Closed-form bounds for biphenylene in the Hubbard model

The molecule is C₁₂H₈, with the SMILES C1=CC=C2C(=C1)C1=CC=CC=C21. Its 12 carbons, numbered in that order, have one π orbital each, and the 14 bonds are 1–2–3–4–5–6, 7–8–9–10–11–12, 1–6, 4–12, 5–7 and 7–12. The Hamiltonian is H = −t Σ hᵢⱼ + U Σ nᵢ↑nᵢ↓, where hᵢⱼ = Σσ (c†ᵢσ cⱼσ + h.c.) hops along a bond. Here t = 1 and U = 12, so energies are in units of t.

We bracket E₀, the lowest energy of this finite lattice model with 12 π electrons, from the bond graph and its spectrum. Working figures are rounded, while bounds come from interval arithmetic.

Bounds are rounded outwards (lower ones down, upper ones up), and working figures to the nearest. Gaps and percentages come from the printed bounds.

The graph is bipartite, with the six atoms 1, 3, 5, 8, 10 and 12 on one sublattice and six on the other, so by Lieb's theorem the ground state has spin 0. Its adjacency matrix A has no zero eigenvalues, and the eigenvalues are ±x, where y = x² solves y⁶ − 14y⁵ + 69y⁴ − 154y³ + 162y² − 72y + 9 = 0. So x = 2.53209, 1.80194, 1.34730, 1.24698, 0.87939 and 0.44504. Dropping the repulsion gives E₀ ≥ −2Σx ≥ −16.506.

Langer and Mattis's bound splits H − 36 by spin, into two copies of Tσ + 3Σsᵢ(nᵢσ − ½), where Tσ is one spin's hopping and sᵢ = 2nᵢ,−σ − 1 = ±1 is conserved. With s the diagonal matrix of those signs, each is at least −½tr√(A² + 9 − 3(As + sA)). Changing sign on one sublattice reverses only the last term, so by concavity it can be dropped:
E₀ ≥ 36 − tr√(A² + 9) ≈ 36 − 2(3.9257 + 3.4996 + 3.2886 + 3.2488 + 3.1262 + 3.0328) = −4.2434, and the certified bound is E₀ ≥ −4.244.

Counting closed walks avoids the eigenvalues. From tr A² = 28, Jensen's inequality gives E₀ ≥ 36 − 12√(7/3 + 9) ≥ −4.399. The graph has 14 bonds, 20 two-bond paths, 30 three-bond paths, four three-armed stars, one 4-cycle, four tailed 4-cycles and two 6-cycles, so tr A⁴ = 2×14 + 4×20 + 8×1 = 116 and tr A⁶ = 2×14 + 12×20 + 6×30 + 12×4 + 48×1 + 12×4 + 12×2 = 616. The Gauss rule with these moments of y = x² has nodes at the roots of 38y² − 259y + 237, 1.0891 and 5.7267, with weights 8.7805 and 3.2195. It can only overestimate √(y + 9), whose fourth derivative is negative, so E₀ ≥ −4.245, which recovers 99% of the 0.155 that Jensen lost.

For upper bounds, let the two spins fill the negative levels of −A with opposite staggered potentials ±Δ. At Δ = 5.8, with ω = √(x² + Δ²), each eigenvalue ±x contributes −x²/ω to the hopping energy and Δ/ω to the total staggered moment.

x | eigenvalues | ω | x²/ω | Δ/ω
2.53209 | 2 | 6.32862 | 1.01309 | 0.91647
1.80194 | 2 | 6.07347 | 0.53462 | 0.95497
1.34730 | 2 | 5.95443 | 0.30485 | 0.97406
1.24698 | 2 | 5.93253 | 0.26211 | 0.97766
0.87939 | 2 | 5.86629 | 0.13183 | 0.98870
0.44504 | 2 | 5.81705 | 0.03405 | 0.99707

The hopping energy is −4.56110, and the moment per atom is m = 0.968155. Each atom's double occupancy is (1 − mᵢ²)/4, and uneven moments only lower the total, so this spin-density wave's repulsion is at most 36(1 − m²) ≈ 2.25633, and E₀ ≤ −2.304.

A product of singlets puts the six-electron ground state on the hexagons {1, 2, 3, 4, 5, 6} and {7, 8, 9, 10, 11, 12} (at most −1.3998 each). The other two bonds average to zero, so E₀ ≤ −2.799.

With the product of singlets, −4.244 ≤ E₀ ≤ −2.799, a gap of 52% of that state's binding energy from separate atoms. Redoing the closed-form constructions at other U, with Δ retuned (to 0, the free determinant, for U ≤ 2), gives:

U | E₀ ≥ | ≤ spin-density wave | ≤ product of singlets | gap to the best of these
0.5 | −15.097 | −15.005 | −14.550 | 0.61%
1 | −13.861 | −13.505 | −13.202 | 2.6%
2 | −11.826 | −10.505 | −10.818 | 9.3%
4 | −8.972 | −6.365 | −7.337 | 22%
8 | −5.842 | −3.407 | −4.096 | 43%
16 | −3.305 | −1.737 | −2.120 | 56%